Masses 1, 2 and 10 with charges 2, 3 and 1 in a 3D trap, at coupling 0.2

In the 3D continuum (ħ = 1), with no exchange symmetry imposed,
H = p₁²/2 + p₂²/4 + p₃²/20 + r₁² + 3r₂²/2 + r₃²/2 + 1.2/r₁₂ + 0.4/r₁₃ + 0.6/r₂₃.
Bound the lowest energy E.

Final and intermediate bounds are rounded outwards (lower ones down, upper ones up), with their coefficients rounded in the safe direction. Gaps come from the printed bounds.

1. No repulsion. Dropping the positive repulsion leaves independent oscillators, so E ≥ (3/2)(√2 + √6/2 + √10/10) ≥ 4.432.

2. Tangents. By convexity in r², g/r ≥ 3g/(2d) − gr²/(2d³):
d = 1.5: 1.2/r₁₂ ≥ 1.2 − 0.356r₁₂²/2
d = 1.4: 0.4/r₁₃ ≥ 0.4285 − 0.146r₁₃²/2
d = 1.2: 0.6/r₂₃ ≥ 0.75 − 0.348r₂₃²/2
The potential is then at least 2.3785 + Σ Kᵢⱼrᵢ·rⱼ/2, with K = [1.498, 0.356, 0.146; 0.356, 2.296, 0.348; 0.146, 0.348, 0.506].

3. A sum of squares. For symmetric B and the mass matrix M, Σ ‖(∇ⱼ + (Br)ⱼ)ψ‖²/(2mⱼ) ≥ 0 says that the kinetic energy plus r·BM⁻¹Br/2 is at least (3/2)Σ Bᵢᵢ/mᵢ. B = [1.21, 0.16, 0.09; 0.16, 2.12, 0.26; 0.09, 0.26, 2.13] leaves
K − BM⁻¹B = [0.02029, −0.00954, −0.00287; −0.00954, 0.01644, 0.00262; −0.00287, 0.00262, 0.01041],
which is diagonally dominant, hence nonnegative. Dropping it, E ≥ 2.3785 + (3/2)(1.21 + 2.12/2 + 2.13/10) = 6.103.

4. A Gaussian trial state. In exp(−r·Cr/20), ⟨pᵢ²⟩ = 0.15Cᵢᵢ, and each Cartesian component has the covariance 5C⁻¹. A component of rᵢⱼ has the variance σ² = 5(C⁻¹ᵢᵢ + C⁻¹ⱼⱼ − 2C⁻¹ᵢⱼ), and ⟨1/rᵢⱼ⟩ = √(2/π)/σ. Take C = [12, 2, 1; 2, 21, 3; 1, 3, 20], whose leading minors are 12, 248, 4843, with C⁻¹ = [411, −37, −15; −37, 239, −34; −15, −34, 248]/4843.
Kinetic energy: 0.075(12 + 21/2 + 20/10) = 1.8375
Trap: (15/2)(2·411 + 3·239 + 248)/4843 ≤ 2.7674
Repulsion: √(1937.2/π)·(1.2/√724 + 0.4/√689 + 0.6/√555) ≤ 2.1183
So E ≤ 1.8375 + 2.7674 + 2.1183 ≤ 6.724.

Result: 6.103 ≤ E ≤ 6.724. The gap is 27.1% of the trial energy's rise above step 1, 2.292.

Second case. With no exchange symmetry imposed,
H = p₁²/2 + p₂²/4 + p₃²/20 + r₁² + 3r₂²/2 + r₃²/2 + 3/r₁₂ + 1/r₁₃ + 1.5/r₂₃.

1. No repulsion. As in the last case.

2. Tangents. By convexity in r², g/r ≥ 3g/(2d) − gr²/(2d³):
d = 1.7: 3/r₁₂ ≥ 2.6470 − 0.611r₁₂²/2
d = 1.6: 1/r₁₃ ≥ 0.9375 − 0.245r₁₃²/2
d = 1.5: 1.5/r₂₃ ≥ 1.5 − 0.445r₂₃²/2
The potential is then at least 5.0845 + Σ Kᵢⱼrᵢ·rⱼ/2, with K = [1.144, 0.611, 0.245; 0.611, 1.944, 0.445; 0.245, 0.445, 0.31].

3. A sum of squares. B = [1.04, 0.3, 0.16; 0.3, 1.91, 0.36; 0.16, 0.36, 1.46] leaves
K − BM⁻¹B = [0.01484, 0.00674, 0.00124; 0.00674, 0.01699, 0.00064; 0.00124, 0.00064, 0.00644],
which is diagonally dominant, hence nonnegative. Dropping it, E ≥ 5.0845 + (3/2)(1.04 + 1.91/2 + 1.46/10) = 8.296.

4. A Gaussian trial state. Take C = [10, 4, 2; 4, 18, 4; 2, 4, 13], whose leading minors are 10, 164, 1964, with C⁻¹ = [218, −44, −20; −44, 126, −32; −20, −32, 164]/1964.
Kinetic energy: 0.075(10 + 18/2 + 13/10) = 1.5225
Trap: (15/2)(2·218 + 3·126 + 164)/1964 ≤ 3.7348
Repulsion: √(785.6/π)·(3/√432 + 1/√422 + 1.5/√354) ≤ 4.3130
So E ≤ 1.5225 + 3.7348 + 4.3130 ≤ 9.571.

Result: 8.296 ≤ E ≤ 9.571. The gap is 24.8% of the trial energy's rise above step 1, 5.139.

Third case. With no exchange symmetry imposed,
H = p₁²/2 + p₂²/4 + p₃²/20 + r₁² + 3r₂²/2 + r₃²/2 + 6/r₁₂ + 2/r₁₃ + 3/r₂₃.

1. No repulsion. Dropping the positive repulsion leaves independent oscillators, so E ≥ (3/2)(√2 + √6/2 + √10/10) ≥ 4.43.

2. Tangents. By convexity in r², g/r ≥ 3g/(2d) − gr²/(2d³):
d = 2: 6/r₁₂ ≥ 4.5 − 0.75r₁₂²/2
d = 2: 2/r₁₃ ≥ 1.5 − 0.25r₁₃²/2
d = 1.84: 3/r₂₃ ≥ 2.445 − 0.482r₂₃²/2
The potential is then at least 8.445 + Σ Kᵢⱼrᵢ·rⱼ/2, with K = [1, 0.75, 0.25; 0.75, 1.768, 0.482; 0.25, 0.482, 0.268].

3. A sum of squares. B = [0.95, 0.4, 0.15; 0.4, 1.77, 0.42; 0.15, 0.42, 1.2] leaves
K − BM⁻¹B = [0.01525, 0.0097, 0.0055; 0.0097, 0.02391, −0.0001; 0.0055, −0.0001, 0.0133],
which is diagonally dominant, hence nonnegative. Dropping it, E ≥ 8.445 + (3/2)(0.95 + 1.77/2 + 1.2/10) ≥ 11.37.

4. A Gaussian trial state. Take C = [8, 5, 2; 5, 16, 4; 2, 4, 11], whose leading minors are 8, 103, 1021, with C⁻¹ = [160, −47, −12; −47, 84, −22; −12, −22, 103]/1021.
Kinetic energy: 0.075(8 + 16/2 + 11/10) ≤ 1.283
Trap: (15/2)(2·160 + 3·84 + 103)/1021 ≤ 4.959
Repulsion: √(408.4/π)·(6/√338 + 2/√287 + 3/√231) ≤ 7.318
So E ≤ 1.283 + 4.959 + 7.318 = 13.56.

Result: 11.37 ≤ E ≤ 13.56. The gap is 24.0% of the trial energy's rise above step 1, 9.13.